First stop band for sound in a laminate of six layers

Longitudinal waves cross an infinite laminate of period 1, obeying −(p u′)′ = λ w u with λ = (2πν)². Its layers have thicknesses d = 0.05, 0.2, 0.05, 0.25, 0.25 and 0.2, moduli p = 1, 10, 2, 10, 1 and 1, and densities w = 12, 1.5, 5, 2, 2 and 3. Bound the frequencies ν₁ and ν₂ at the edges of the first gap.

Bounds are rounded outwards (lower ones down, upper ones up). Percentages come from the printed numbers, and those after “at least” are rounded down.

The edges are the two lowest antiperiodic eigenvalues λⱼ = 1/xⱼ, and by Hadamard's theorem the period's transfer matrix has (2 + tr T)/4 = Π(1 − λxⱼ). A layer with r = d/p, m = wd and φ² = λrm multiplies (u, pu′) by [[cos φ, r sin φ/φ], [−λm sin φ/φ, cos φ]]. The running product T is a power series with exact rational coefficients, shown here cut short and rounded:

through layer | r | m | T₁₁ | T₁₂ | T₂₁ | T₂₂
1 | 0.05 | 0.6 | 1 − 0.015λ + 0.0000375λ² | 0.05 − 0.00025λ | −0.6λ + 0.003λ² | 1 − 0.015λ + 0.0000375λ²
2 | 0.02 | 0.3 | 1 − 0.03λ + 0.000156λ² | 0.07 − 0.00072λ | −0.9λ + 0.0096λ² | 1 − 0.033λ + 0.000174λ²
3 | 0.025 | 0.25 | 1 − 0.055625λ + 0.00051482λ² | 0.095 − 0.0017898λ | −1.15λ + 0.020173λ² | 1 − 0.053625λ + 0.00047698λ²
4 | 0.025 | 0.5 | 1 − 0.090625λ + 0.0014332λ² | 0.12 − 0.0037763λ | −1.65λ + 0.056215λ² | 1 − 0.107375λ + 0.0018125λ²
5 | 0.25 | 0.5 | 1 − 0.565625λ + 0.030396λ² | 0.37 − 0.043328λ | −2.15λ + 0.21507λ² | 1 − 0.229875λ + 0.012313λ²
6 | 0.2 | 0.6 | 1 − 1.0556λ + 0.11655λ² | 0.57 − 0.11550λ | −2.75λ + 0.69544λ² | 1 − 0.511875λ + 0.057142λ²

The full, unrounded product has
(2 + tr T)/4 ≈ 1 − 0.391875 λ + 0.04342226 λ² − 0.001906090 λ³ + 4.469684×10⁻⁵ λ⁴ − 6.508095×10⁻⁷ λ⁵ + …

The xⱼ are the Green's operator's eigenvalues, all positive, and Newton's identities give its traces sₙ = Σ xⱼⁿ:
s₁ = Σr Σm/4 = 0.57×2.75/4 = 0.391875
s₂ ≈ 0.391875 s₁ − 0.04342226 × 2 ≈ 0.06672150
s₃ ≈ 0.391875 s₂ − 0.04342226 s₁ + 0.001906090 × 3 ≈ 0.01484866
s₄ ≈ 0.391875 s₃ − 0.04342226 s₂ + 0.001906090 s₁ − 4.469684×10⁻⁵ × 4 ≈ 0.003489782
s₅ ≈ 0.391875 s₄ − 0.04342226 s₃ + 0.001906090 s₂ − 4.469684×10⁻⁵ s₁ + 6.508095×10⁻⁷ × 5 ≈ 0.0008357116

Since x₁ ≤ s₁, ν₁ ≥ 0.254 (Lyapunov, Krein). The ratio sₙ/sₙ₋₁ bounds x₁ from below, being a weighted mean of the xⱼ. Likewise the roots of (s₃ − xs₂)(s₅ − xs₄) = (s₄ − xs₃)² are Ritz values, and bound x₁ and x₂ from below. From these s₂ to s₅, x² − 0.318859x + 0.0186573 ≈ 0, so x₁ ≥ 0.24165 and x₂ ≥ 0.0772. Each leaves less of s₅ for the other: x₁⁵ + x₂⁵ ≤ s₅, with x₂ ≤ x₁, gives x₁ ≤ 0.24218 and x₂ ≤ 0.104. The exact traces confirm all four. Without rounding, in terms of ν = 1/(2π√x), and ending at other traces, against a true gap of about 0.215663 (uncertified, from the roots of 2 + tr T):

last trace | ν₁ | ν₂ | share of the gap proved
1 | ≥ 0.254 | ≥ 0.359 | none
2 | [0.313, 0.386] | ≥ 0.372 | none
3 | [0.321, 0.338] | ≥ 0.402 | 29.7%
4 | [0.3228, 0.3266] | [0.438, 0.816] | 51.7%
5 | [0.32341, 0.32377] | [0.495, 0.573] | 79.4%
6 | [0.323495, 0.323519] | [0.527, 0.545] | 94.4%
7 | [0.3235011, 0.3235027] | [0.5369, 0.5401] | 98.9%
8 | [0.3235015, 0.3235017] | [0.53876, 0.53934] | 99.8%
9 | [0.3235016, 0.3235017] | [0.53909, 0.53920] | 99.97%

Nine traces take 36 ms and forbid 0.3235017 < ν < 0.53909, a band 50% as wide as its central frequency. By their upper bounds, the two edges supply at least 61% and 22% of s₁, and 95% and 4.4% of s₃. The travel time is Σ√(rm) ≈ 0.173 + 0.0775 + 0.0791 + 0.112 + 0.354 + 0.346, so Bragg's condition gives ν ≈ 0.438, inside the gap.